Two qubits with ZZ coupling, and one mode with transverse coupling

With Pauli matrices X, Y, Z and an untruncated oscillator a, in units of a's quantum,
H = 0.5(Z₁ + Z₂) − 0.5Z₁Z₂ + a†a + 0.4X₁(a + a†).
Bound the ground energy E from below, by sums of squares and by constraints on the ground state's moments.

Bounds are rounded outwards (lower ones down, upper ones up). Gaps and percentages come from the printed numbers, unless stated otherwise.

H is real and commutes with Z₂ and Z₁(−1)^(a†a). A Ritz state with up to 6 quanta gives E ≤ −1.55532825, which is S ≈ 0.0553 below the uncoupled level at −1.500. Dropping the square A†A with A = 0.4X₁ + a leaves −0.16 + 0.5(Z₁ + Z₂) − 0.5Z₁Z₂, so E ≥ −1.6600, a gap of 1.9 S.

Any other squares A†A may be dropped too, if what remains acts on the qubits alone. Letting A combine a, a† and qubit operators of the same symmetry gives −1.5568, closing 99% of that gap. Further terms in A, the best pair first, with the runners-up in brackets:
Z₁a and Z₁a†: −1.555376, 99.95% closed (in their place, the pair with Z₁Z₂a would reach about −1.555376 and that with Z₂a −1.556794).

Pruned and rounded, such a certificate is H = R + Σ Qᵢⱼvᵢ†vⱼ, with Q positive semidefinite and given by its lower triangle:
v = (X₁, iY₁Z₂, a, a†),
Q = [0.541; 0.5, 0.48; 0.27, 0.13, 0.963; 0.13, 0.13, 0, 0.037].
Expanding reproduces H's terms with oscillators, here up to adjoints:
X₁a: 0.27 + 0.13 = 0.4
a†a: 0.963 + 0.037 = 1
iY₁Z₂a: −0.13 + 0.13 = 0
What remains is R = −1.058 + 0.5(Z₁ + Z₂) + 0.5Z₁Z₂, whose lowest eigenvalue gives E ≥ −1.558. This short version closes 97% of the first gap.

Allowing every A that is linear in the oscillator is the same as minimizing ⟨H⟩ over moments of degree 2 with all ⟨A†A⟩ ≥ 0, and gives −1.555376. An eigenstate also has ⟨[H, O]⟩ = 0, which that optimum violates. Of the most violated cases, these four gain most, with shares from unrounded bounds:
[H, X₁a] = −0.4 − X₁a + iY₁a − iY₁Z₂a has the mean 5.7e-4. Imposed alone, it closes under 1% of what is left.
[H, X₁Z₂a] = −0.4Z₂ − iY₁a − X₁Z₂a + iY₁Z₂a has the mean −5.7e-4. Imposed alone, it closes under 1% of what is left.
[H, iY₁Z₂a] = −0.4Z₁Z₂ − X₁a + X₁Z₂a − iY₁Z₂a − 0.8(Z₁Z₂a² + Z₁Z₂a†a) has the mean −5.6e-4. Imposed alone, it closes under 1% of what is left.
[H, iY₁a] = −0.4Z₁ + X₁a − iY₁a − X₁Z₂a − 0.8(Z₁a² + Z₁a†a) has the mean 5.6e-4. Imposed alone, it closes under 1% of what is left.
A ground state has ⟨O†[H, O]⟩ ≥ 0 as well, since O cannot lower its energy. One case limits the fourth moment:
O = a²: ⟨0.8X₁a†²a + 2a†²a²⟩ ≤ 0.

In the table O runs over the products whose commutator fits the degree, and ⟨Oᵢ†[H, Oⱼ]⟩ is a positive matrix.
constraints | moments | lower bound | gap/S | time
degree 2: squares | 15 | −1.555376 | 8.6e-4 | 9 ms
and [H, O] | 15 | −1.555356 | 5.0e-4 | 10 ms
and O†[H, O] | 15 | −1.555356 | 5.0e-4 | 30 ms
degree 4: squares alone | 35 | −1.555376 | 8.6e-4 | 30 ms
and O†[H, O] for O = a² | 35 | −1.55532829 | 7.2e-7 | 30 ms
and [H, O] | 35 | −1.55532828 | 5.4e-7 | 30 ms
and O†[H, O] | 35 | −1.55532826* | 1.8e-7 | 50 ms
*Proved, but the solver was too inaccurate to tell whether these constraints give more.
Squares of degree 4 alone gain nothing, as their quartic terms cannot cancel. The solver's residuals are bounded with the ground state's ‖aᵏψ‖ ≤ 0.4ᵏ, which follows from taking those powers for O. Maximizing ⟨H⟩ under the last row's constraints gives E ≤ −1.5553282 with no trial state.

With ⟨H⟩ held below the Ritz bound, the sixth row encloses these moments of the equal mixture of ground states:
moment | first row's optimum (uncertified) | proved
⟨Z₁⟩ | −0.962 | [−0.9625, −0.9624]
⟨Z₂⟩ | −1.000 | [−1.0000, −0.9999]
⟨Z₁Z₂⟩ | 0.962 | [0.9624, 0.9625]
⟨X₁a⟩ | −0.144 | [−0.1436, −0.1435]
⟨a²⟩ | 0.058 | [0.0574, 0.0575]
⟨a†a⟩ | 0.022 | [0.0219, 0.0220]